Raising a 2-RDM bound without knowing the answer: one C–H σ bond and two C–N π bonds of the cation C=N[CH+]C with its C1–N bond stretched to 1.40 Å

The cation C₃H₆N⁺ (SMILES C=N[CH+]C, with its heavy atoms numbered from the left), with its C1–N bond stretched from 1.23 to 1.40 Å. Its heavy atoms lie in the xy plane. Bond lengths in Å: N–C3 1.24; C1–H6 1.09. We keep 6 electrons in 6 localized RHF/6-31G* orbitals, and freeze the other 24. Filled in the mean field: 1 = σ(C1–H6), 2 = π(C1–N), 3 = πz(N–C3). Empty: 4 = π*(C1–N), 5 = πz*(N–C3), 6 = σ*(C1–H6).

H = Σ h_pq E_pq + ½ Σ (pq|rs)(E_pq E_rs − δ_qr E_ps), where E_pq = a_p†a_q + b_p†b_q, and a and b annihilate up and down electrons. Our bounds are for this finite model, defined by these rounded integrals, with h_pq = h_qp, (pq|rs) = (qp|rs) = (rs|pq) and all others zero. Repulsion integrals under 4 were replaced by their mean field. All energies are in millihartree.
h11 = −2851, h22 = −2783, h33 = −2673, h44 = −2473, h55 = −1981, h66 = −1881, h13 = 76, h15 = −14, h16 = −201, h24 = 140, h35 = −389, h36 = −17, h46 = 1, h56 = 5
(11|11) = 721, (11|22) = 339, (11|33) = 245, (11|44) = 441, (11|55) = 208, (11|66) = 650, (22|22) = 520, (22|33) = 456, (22|44) = 472, (22|55) = 375, (22|66) = 326, (33|33) = 553, (33|44) = 379, (33|55) = 490, (33|66) = 241, (44|44) = 519, (44|55) = 315, (44|66) = 417, (55|55) = 541, (55|66) = 204, (66|66) = 648
(12|12) = 12, (14|14) = 35, (15|15) = 4, (16|16) = 156, (23|23) = 17, (24|24) = 143, (25|25) = 8, (26|26) = 7, (34|34) = 9, (35|35) = 134, (36|36) = 5, (45|45) = 5, (46|46) = 21
(11|15) = 34, (11|16) = 19, (11|24) = 102, (11|35) = 49, (11|36) = −22, (22|13) = −11, (22|16) = 62, (22|24) = −82, (22|35) = 110, (22|36) = 12, (22|56) = 15, (33|13) = −7, (33|15) = −15, (33|16) = 33, (33|24) = −127, (33|35) = 81, (33|36) = 27, (33|56) = 15, (44|13) = −9, (44|15) = 7, (44|16) = 96, (44|24) = 17, (44|35) = 90, (44|56) = 14, (55|15) = −19, (55|16) = 25, (55|24) = −100, (55|35) = −24, (55|36) = 24, (55|56) = 8, (66|13) = 4, (66|15) = 30, (66|16) = −24, (66|24) = 90, (66|35) = 48, (66|36) = −23
(12|14) = 20, (12|26) = 8, (12|46) = 14, (13|16) = −9, (13|35) = −9, (14|26) = 13, (14|46) = 24, (15|24) = 12, (16|24) = 32, (16|35) = 11, (16|36) = 4, (16|56) = 12, (23|25) = 11, (23|34) = −12, (23|45) = −8, (24|35) = −40, (24|36) = −18, (24|56) = −5, (25|34) = −8, (25|45) = −6, (26|46) = 11, (34|45) = 6, (35|36) = 5, (35|56) = 11

We want a good lower bound on the energy E of the lowest singlet, and will compare with a trial state only at the end. The variational 2-RDM (two-electron reduced density matrix) lower bound, or bootstrap, is a semidefinite program. Its unknowns are the one- and two-body moments (expectation values), and it minimizes ⟨H⟩ under conditions that the true state meets. The moments that it finds, the minimizer, need not be those of any state. They can be taken real, and averaged over spin rotations. We start with the sum rules ⟨N⟩ = 6, ⟨E_pq N⟩ = 6⟨E_pq⟩ and ⟨S²⟩ = 0, and with ⟨O†O⟩ ≥ 0 for every O that removes two electrons (the P condition), adds two (Q) or moves one (G). At each step we try further conditions, going on to larger ones, up to a limit, if none gains much. We shortlist them by their results, and from that list keep the cheapest that gains at least two thirds as much as the best.

For orbital 1, say, α1 = a1†a1, β1 = b1†b1, α1′ = 1 − α1, n1 = E11, m1 = 2 − n1, S1 is its spin, and s1 projects on single occupation. Numbers are computed in floating point unless they are called proved. Proved bounds are rounded outwards. Unproved energies and gains can be off by 1 in their last digit, as we round them so that they add up. Working uses the printed numbers, an expectation value given without working uses the unrounded moments, and a 0 may be a small number rounded.

Step 1. P, Q and G give −10795.336. We show a few of the moments, rounded, in units of 10⁻⁴.
moment | meaning | minimizer
n4 | electrons in π*(C1–N) | 962
m2 | holes in π(C1–N) | 949
n5 | electrons in πz*(N–C3) | 513
m2n4 | holes in π(C1–N) times electrons in π*(C1–N) | 1802
m3n5 | holes in πz(N–C3) times electrons in πz*(N–C3) | 978
m1n6 | holes in σ(C1–H6) times electrons in σ*(C1–H6) | 416
S2·S4 | spin correlation of π(C1–N) and π*(C1–N) | −65
S4·S5 | spin correlation of π*(C1–N) and πz*(N–C3) | −36
S2·S3 | spin correlation of π(C1–N) and πz(N–C3) | −23
E42² | a pair from π(C1–N) to π*(C1–N) | −3930
E53² | a pair from πz(N–C3) to πz*(N–C3) | −2938
E61² | a pair from σ(C1–H6) to σ*(C1–H6) | −1910

Erdahl's T1 condition is ⟨O†O + OO†⟩ ≥ 0 for any sum O of products of three annihilators. The three-body terms cancel. The negative eigenvalues of the whole T1 matrix, over spin orbitals, add up to −1868 in those units, with most weight on products of the orbitals 235 (23%), 146 (22%), 234 (7%) and 156 (5%).

To find the numbered tests, we scan thousands of simple inequalities at the minimizer, and pick a few that it breaks, favouring short ones with a large estimated gain.

(1) The spin of σ(C1–H6) can't pair fully with π(C1–N) and σ*(C1–H6) at once. They have spin j ≤ 1, and its product with a spin ½ is at least −(j + 1)/2. So S1·(S2 + S6) ≥ −s1.
⟨s1 + S1·S2 + S1·S6⟩ = 12 + (−18) + (−5) = −11, which is impossible.

(2) The spin of π*(C1–N) can couple to σ(C1–H6) only while that holds one electron, and S1·S4 is −¾ in a singlet and ¼ in a triplet. So S1·S4 ≤ ¼ s1.
⟨¼ s1 − S1·S4⟩ = ¼(12) − 16 = −13, which is impossible.

(3) X = α3′ + β4 − α5 takes integer values, so X(X − 1) ≥ 0.
⟨½X(X − 1)⟩ = ⟨α5 + α3′β4 − α3′α5 − β4α5⟩ = 257 + 68 − 252 − 108 = −35, which is impossible.

Braces limit O to some orbitals. Three sets in braces give the orbitals for each of O's three factors. Doublet or quartet limits O to that spin. We can ask that a few orbitals have a positive reduced density matrix, with only the electron numbers and spins that the other orbitals can complete. Its higher moments are new unknowns, shared with any other condition on those orbitals.
A condition's cost is its number of Lagrange multipliers: one for an equation or inequality, and r(r + 1)/2 for each spin block with r rows, which makes 2034 for P, Q and G. Its least eigenvalue is that of its matrix at the current minimizer, in the moments' units, with a row for each distinct product of operators. Its gain is the rise in the bound when we add it and solve again. A density matrix has a row for each allowed state. Higher moments are chosen to make the least eigenvalue as large as possible, even where kept conditions share them.
To search for good orbitals for a type of condition, we estimate the gains of many choices, solve with up to three of the most promising, and list the best. Other candidates may just take the orbitals of a numbered test. In all we solve with 14 conditions, and list 8.
condition | cost | least eigenvalue | gain
(2) alone | 1 | – | 0.112
(1) alone | 1 | – | 0.110
(3) alone | 1 | – | 0.592
density matrix of {1,4} | 15 | −6.7 | 0.112
T1 on {1,4,6} | 37 | −48 | 1.190
quartet T1 on {1,2,3,4,6} | 55 | −40 | 1.238
density matrix of {1,2,6} | 105 | −3.6 | 1.476
T1 on {1,4}{2,6}{1,3,4} | 157 | −62 | 2.313
We keep T1 on {1,4}{2,6}{1,3,4}, and the bound rises to −10793.023.

Step 2. From here on we mostly pick moments that have changed a lot, or that a test below depends on.
moment | meaning | last minimizer | minimizer
m1 | holes in σ(C1–H6) | 225 | 206
m1m2 | holes in σ(C1–H6) times holes in π(C1–N) | 261 | 132
n4n5 | electrons in π*(C1–N) times electrons in πz*(N–C3) | 385 | 214
S2·S5 | spin correlation of π(C1–N) and πz*(N–C3) | 22 | −3
E42 | an electron from π(C1–N) to π*(C1–N) | 518 | 616

T2 is like T1, but for products of a creator followed by two annihilators. The negative eigenvalues of T1 add up to −1423, led by 345 (14%), 126 (12%), 235 (11%) and 146 (9%). Those of T2 add up to −7061, led by 2†35 (4%), 4†24 (3%), 5†45 (3%) and 5†25 (3%).

(4) This tests the amplitude for moving two electrons from σ(C1–H6) and π*(C1–N) to π(C1–N) and σ*(C1–H6) with the T2 operators u = b1†a1a6, v = b6†a5a6 and w = b2†a1a4, writing (u,v) for ⟨u†v + vu†⟩.
(u,u) = ⟨α1β1′α6 + α1′β1α6′⟩ = ⟨α1′ − α1′β1′ − α1′α6 + β1′α6⟩ = 103 − 96 − 94 + 93 = 6
(v,v) = ⟨α5α6β6′ + α5′α6′β6⟩ = ⟨β6 + α5α6 − α5β6 − α6β6⟩ = 97 + 48 − 39 − 85 = 21
(w,w) = ⟨α1β2′α4 + α1′β2α4′⟩ = ⟨α1′ − α1′β2′ − α1′α4 + β2′α4⟩ = 103 − 36 − 37 + 429 = 459
(u,v) = ⟨−a1†b6†b1a5⟩ = −11
(u,w) = ⟨−a6†b2†b1a4⟩ = 88
(v,w) = 0
For O = 6u + 2v − w, (O,O) = 36(6) + 4(21) + 459 + 24(−11) − 12(88) − 4(0) = −561, which is impossible.

(5) X = α1′ + α2′ − α6 takes integer values, so X(X − 1) ≥ 0.
⟨½X(X − 1)⟩ = ⟨α6 + α1′α2′ − α1′α6 − α2′α6⟩ = 97 + 30 − 94 − 39 = −6, which is impossible.

T2′ extends T2 by letting each of its two squares add its own single annihilators, on any of the same orbitals, to O.
We solve with 24 conditions, and list 12.
condition | cost | least eigenvalue | gain
(5) alone | 1 | – | 0.076
(4) alone | 1 | – | 0.454
(4) with any coefficients | 6 | −15 | 0.454
T2′ on {1,3} | 81 | −13 | 0.037
density matrix of {1,2,6} | 105 | −0.59 | 0.211
quartet T1 | 210 | −28 | 0.978
T1 on {1,3,5,6} | 220 | −31 | 1.149
T1 on {2,3}{3,5}{1,2,4,5} | 281 | −37 | 1.147
T2′ on {1,3,5} | 606 | −45 | 0.497
T2′ on {2,3}†{1,3}{4,5,6} | 744 | −27 | 1.028
density matrix of {1,3,5,6} | 860 | −1.8 | 2.219
T1 on {1,2,4,5,6} | 875 | −30 | 1.742
The last addition has cut the gain of the density matrix of {1,2,6} from 1.476 to 0.211. We keep the density matrix of {1,3,5,6}, and the bound rises to −10790.804.

Step 3.
moment | meaning | last minimizer | minimizer
m2 | holes in π(C1–N) | 956 | 912
m1m3 | holes in σ(C1–H6) times holes in πz(N–C3) | 194 | 33
m3n4 | holes in πz(N–C3) times electrons in π*(C1–N) | 239 | 177
n5n6 | electrons in πz*(N–C3) times electrons in σ*(C1–H6) | 174 | 21
E63E24 | electrons from πz(N–C3) to σ*(C1–H6) and from π*(C1–N) to π(C1–N) | −171 | −75

The negative eigenvalues of T1 add up to −529, led by 235 (13%), 345 (10%), 245 (10%) and 234 (10%). Those of T2 add up to −2887, led by 4†24 (6%), 4†35 (5%), 2†24 (5%) and 2†35 (4%).

(6) This tests the amplitude for moving two electrons from πz(N–C3) and π*(C1–N) to π(C1–N) and πz*(N–C3) with the T2 operators u = a3†a2a4, v = b3†b2a4, w = b5†a4b4 and x = b2†b3a4.
(u,u) = ⟨α2α3′α4 + α2′α3α4′⟩ = ⟨α2′ − α2′α3′ − α2′α4 + α3′α4⟩ = 456 − 36 − 453 + 40 = 7
(v,v) = ⟨β2β3′α4 + β2′β3α4′⟩ = ⟨β2′ − β2′β3′ − β2′α4 + β3′α4⟩ = 456 − 36 − 419 + 49 = 50
(w,w) = ⟨α4β4β5′ + α4′β4′β5⟩ = ⟨β5 + α4β4 − α4β5 − β4β5⟩ = 249 + 423 − 52 − 42 = 578
(x,x) = ⟨β2′β3α4 + β2β3′α4′⟩ = ⟨β3′ − β2′β3′ + β2′α4 − β3′α4⟩ = 248 − 36 + 419 − 49 = 582
(u,v) = ⟨a2†b3†b2a3⟩ = 11
(u,w) = ⟨−a2†b5†b4a3⟩ = −97
(u,x) = ⟨a3†b3†b2a2⟩ = 76
(v,w) = ⟨−b2†b5†b4b3⟩ = −150
(v,x) = 0
(w,x) = ⟨−b3†b5†b4b2⟩ = −1
For O = 8u + 2v + 2w − x, (O,O) = 64(7) + 4(50) + 4(578) + 582 + 32(11) + 32(−97) − 16(76) + 8(−150) − 4(0) − 4(−1) = −1622, which is impossible.

Three-positivity is ⟨O†O⟩ ≥ 0 for every O with terms of degree one and three, with the three-body moments as new unknowns.
We solve with 22 conditions, and list 12.
condition | cost | least eigenvalue | gain
(6) with any coefficients | 10 | −23 | 0.272
T2′ on {3,4} | 81 | −0.40 | 0.000
T2 on {2,3,5}†{4}{2,3,4} | 141 | −30 | 0.350
quartet T1 | 210 | −2.7 | 0.039
T1 on {2,3}{4,5}{2,4,5,6} | 289 | −32 | 0.436
T1 on {1,2,3,4,6} | 875 | −21 | 0.821
T1 on {1,2,4,5,6} | 875 | −22 | 0.714
three-positivity on {3,4,5} | 1094 | −8.9 | 0.190
density matrices of {1,2,4,6} and {2,3,4,5} | 1720 | −1.5 | 1.717
all of T1 | 2695 | −37 | 1.539
T2′ on {1,2,4,6} | 2928 | −40 | 0.586
T2 on {2,3,4,5,6}†{2,3,4}{2,4,5} | 2950 | −56 | 0.526
We keep the density matrices of {1,2,4,6} and {2,3,4,5}, and the bound rises to −10789.087.

Step 4.
moment | meaning | last minimizer | minimizer
m1m2 | holes in σ(C1–H6) times holes in π(C1–N) | 144 | 43
m1n4 | holes in σ(C1–H6) times electrons in π*(C1–N) | 167 | 62
n4n6 | electrons in π*(C1–N) times electrons in σ*(C1–H6) | 129 | 41
E32² | a pair from π(C1–N) to πz(N–C3) | 153 | 50
E42E63 | electrons from π(C1–N) to π*(C1–N) and from πz(N–C3) to σ*(C1–H6) | 382 | 435

The negative eigenvalues of T1 add up to −77, led by 235 (23%), 146 (21%), 245 (12%) and 126 (7%). Those of T2 add up to −353, led by 4†24 (9%), 2†24 (8%), 4†35 (6%) and 2†16 (5%).

We solve with 12 conditions, and list 7.
condition | cost | least eigenvalue | gain
density matrix of {2,3,4,6} | 860 | −0.10 | 0.056
three-positivity on {1,2,3} | 1094 | 1.6 | 0.000
all of T1 | 2695 | −6.4 | 0.097
T2′ on {1,2,4,5} | 2928 | −4.5 | 0.001
T2 on {1,2,3,4,5,6}†{1,2,4}{2,4,5,6} | 8745 | −7.7 | 0.076
T2′ on {2,3,4,5,6} | 10455 | −3.9 | 0.043
T2 on {1,2,3,4,5,6}†{2,5,6}{1,2,3,4} | 11802 | −9.8 | 0.169
We keep T2 on {1,2,3,4,5,6}†{2,5,6}{1,2,3,4}, and the bound rises to −10788.918.

We stop here, as the conditions' gains have become small next to their total so far.

How much is still missing? The bound has risen by 6.418, while the sum of T2's negative eigenvalues, in units of 10⁻⁴, has gone from −8787 to −110. But that sum can't see what T2 itself misses, so a small one doesn't mean a small gap. To know, we need an upper bound.
A configuration lists the number of electrons in each orbital. The upper bound comes from a trial state, here the lowest singlet eigenvector, at −10788.407. Its main configurations, with their weights rounded down, are 222000 92.3%, 202200 3.8%, 220020 1.9%, 022002 0.68%, 211110 0.36%, 212100 0.31%. So the gap was 6.929 and is now 0.511, with 93% of it closed.

These four additions cost 14539. Leaving out each addition in turn would lose 0.000, 0.654, 0.438 and 0.169. So T1 on {1,4}{2,6}{1,3,4} could now be dropped. For comparison, P, Q and G would leave 1.081 with all of T1 at a cost of 2695, or 0.161 with all of T2′ at a cost of 30201.

For the conditions that we kept, the Lagrange multipliers write H as a constant plus terms with nonnegative expectation values (a sum-of-squares certificate, too long to print). Rounding them and the trial state, checking in exact arithmetic and rounding the result outwards proves −10788.919 ≤ E ≤ −10788.407.
Evaluating the certificate in the trial state shows where the remaining gap is, rounded so as to add up: 0.007 in P, 0.019 in Q, 0.184 in G, 0.063 in the density matrix of {1,3,5,6}, 0.109 in the density matrices of {1,2,4,6} and {2,3,4,5} and 0.129 in T2 on {1,2,3,4,5,6}†{2,5,6}{1,2,3,4}. The other condition has under 0.001.